Bounds on the spread of a 2b hole in hydrogen peroxide

Hydrogen peroxide, HOOH, is a chain H–O–O–H with dihedral angle τ (0° is cis), with its middle bond along z. It has O–H = 0.97 Å, O–O = 1.44 Å, ∠HOO = 100° and τ = 121°. Ĥ is the Coulomb Hamiltonian of 12 electrons (6 more are frozen) in 9 orbitals: 2b² 3b² 3a² 4a² 5a² 4b² of Hartree–Fock (RHF) in cc-pVDZ, and the 3 virtual combinations closest to the STO-3G space. Its rounded integrals define a finite-basis problem, not the continuum one. Energies are in eV, with totals counted from E(RHF) = −150.784 Eh. The Fock levels are 2b −32.75 (82% on O), 3b −19.22 (85% on O), 3a −19.02 (80% on O), 4a −16.41 (99% on O), 5a −13.96 (96% on O), 4b −12.77 (98% on O), 5b 9.82 (98% on O), 6a 14.40 (62% on H) and 6b 15.02 (63% on H). Percentages are uncertified weights of orbitals on sets of like atoms and, below, of vectors in excitations i → a of the RHF determinant (only the largest are listed).

ψ is the lowest of 1280 ¹A states (in C₂). An electron is suddenly removed from 2b. Bound the probability F(t) that the ion is left less than t above ψ, from k Lanczos steps on the normalized hole state. Their diagonal and off-diagonal elements a_k and b_k are fixed by its first 2k energy moments (ψ comes from an untimed, verified diagonalization). Bounds are rounded outwards. Widths are taken from the printed bounds; other table entries, intermediate steps and diagnostics use unrounded values.

The 2b spin orbital has occupation 0.9957, and its hole spreads over 3024 ²B states with mean a₁ = 33.085, against Koopmans' 32.75. The variance, b₁² = 5.026², is 17% 2b 3a → 6a, 13% 2b² → 6b and 13% 2b 3b → 6b. By Cantelli, F(25) ≤ 5.026²/(5.026² + 8.085²) ≈ 0.279 and F(49) ≥ 15.915²/(5.026² + 15.915²) ≈ 0.909.

With a₂ = 49.696 and b₂ = 16.881, the orthonormal polynomials at t = 37 are p₁ = 3.915/5.026 = 0.7789 and p₂ = (−12.696×0.7789 − 5.026)/16.881 = −0.8835. So a line at 37 can hold at most 1/(1 + 0.7789² + 0.8835²) < 0.420. It does so when the Lanczos matrix is extended to 3×3 with the diagonal element 37 − 16.881×0.7789/(−0.8835) ≈ 51.9, which gives the rounded weights 0.5714 at 29.6, 0.4188 at 37 and 0.0098 at 68. By the Chebyshev–Markov–Stieltjes inequalities, its weight below t, without and with that line, encloses the true one: F(37) is in [0.571, 0.991]. No gap is needed.

The chain goes on with (a, b) = (51.5, 19.8), (69.5, 27.0), …, and 32 steps take 260 ms. The table bounds F(t), and its last row the most that any cell of a fine partition of the energy axis can hold:
t | k = 1 | k = 2 | k = 4 | k = 8 | k = 16 | k = 32
25 | [0, 0.279] | [0, 0.129] | [0, 0.098] | [0, 0.073] | [0.001, 0.043] | [0.002, 0.028]
29 | [0, 0.603] | [0, 0.466] | [0, 0.438] | [0.004, 0.388] | [0.027, 0.311] | [0.057, 0.250]
31 | [0, 0.854] | [0, 0.835] | [0.014, 0.740] | [0.040, 0.652] | [0.095, 0.534] | [0.151, 0.434]
33 | [0, 1] | [0.049, 0.977] | [0.104, 0.951] | [0.156, 0.907] | [0.203, 0.849] | [0.286, 0.735]
35 | [0.126, 1] | [0.336, 0.987] | [0.365, 0.983] | [0.418, 0.977] | [0.505, 0.965] | [0.588, 0.946]
37 | [0.377, 1] | [0.571, 0.991] | [0.632, 0.986] | [0.714, 0.981] | [0.784, 0.976] | [0.863, 0.966]
41 | [0.712, 1] | [0.783, 0.997] | [0.861, 0.989] | [0.911, 0.984] | [0.939, 0.980] | [0.954, 0.976]
49 | [0.909, 1] | [0.910, 1] | [0.951, 0.995] | [0.963, 0.991] | [0.972, 0.985] | [0.975, 0.983]
any one line | ≤ 1 | ≤ 0.97 | ≤ 0.86 | ≤ 0.76 | ≤ 0.66 | ≤ 0.48

Diagonalization (uncertified) finds the main lines 0.11 at 30.51 (17% 3a 4a → 5b), 0.11 at 32.77 (13% 3a 5a 4b → 5b²), 0.10 at 33.63 (24% 3b² → 5b) and 0.063 at 35.08 (16% 4a 4b² → 5b 6a). The widest interval left, at t = 33, is 0.23 eV from the line at 32.77. At k = 32, the moments prove that no state of the ion holds half of the 2b hole, so the orbital picture fails for it.

For each hole, the same bounds on F at a window's two ends bound the weight in it:
hole | occupation | a₁ | b₁ | k | heaviest Ritz line | window | weight in it
2b | 0.996 | 33.08 | 5.03 | 32 | 0.374 at 32.12 | 30 to 34 | [0.078, 0.779]
3b | 0.993 | 19.54 | 6.73 | 32 | 0.839 at 17.22 | 15 to 19 | [0.849, 0.856]
3a | 0.986 | 19.65 | 6.13 | 32 | 0.724 at 18.20 | 16 to 20 | [0.784, 0.820]
4a | 0.984 | 17.04 | 6.98 | 32 | 0.745 at 14.79 | 13 to 17 | [0.744, 0.746]
5a | 0.989 | 14.39 | 7.37 | 32 | 0.868 at 12.27 | 10 to 14 | [0.867, 0.868]
4b | 0.998 | 12.94 | 7.60 | 32 | 0.914 at 10.78 | 9 to 13 | [0.913, 0.915]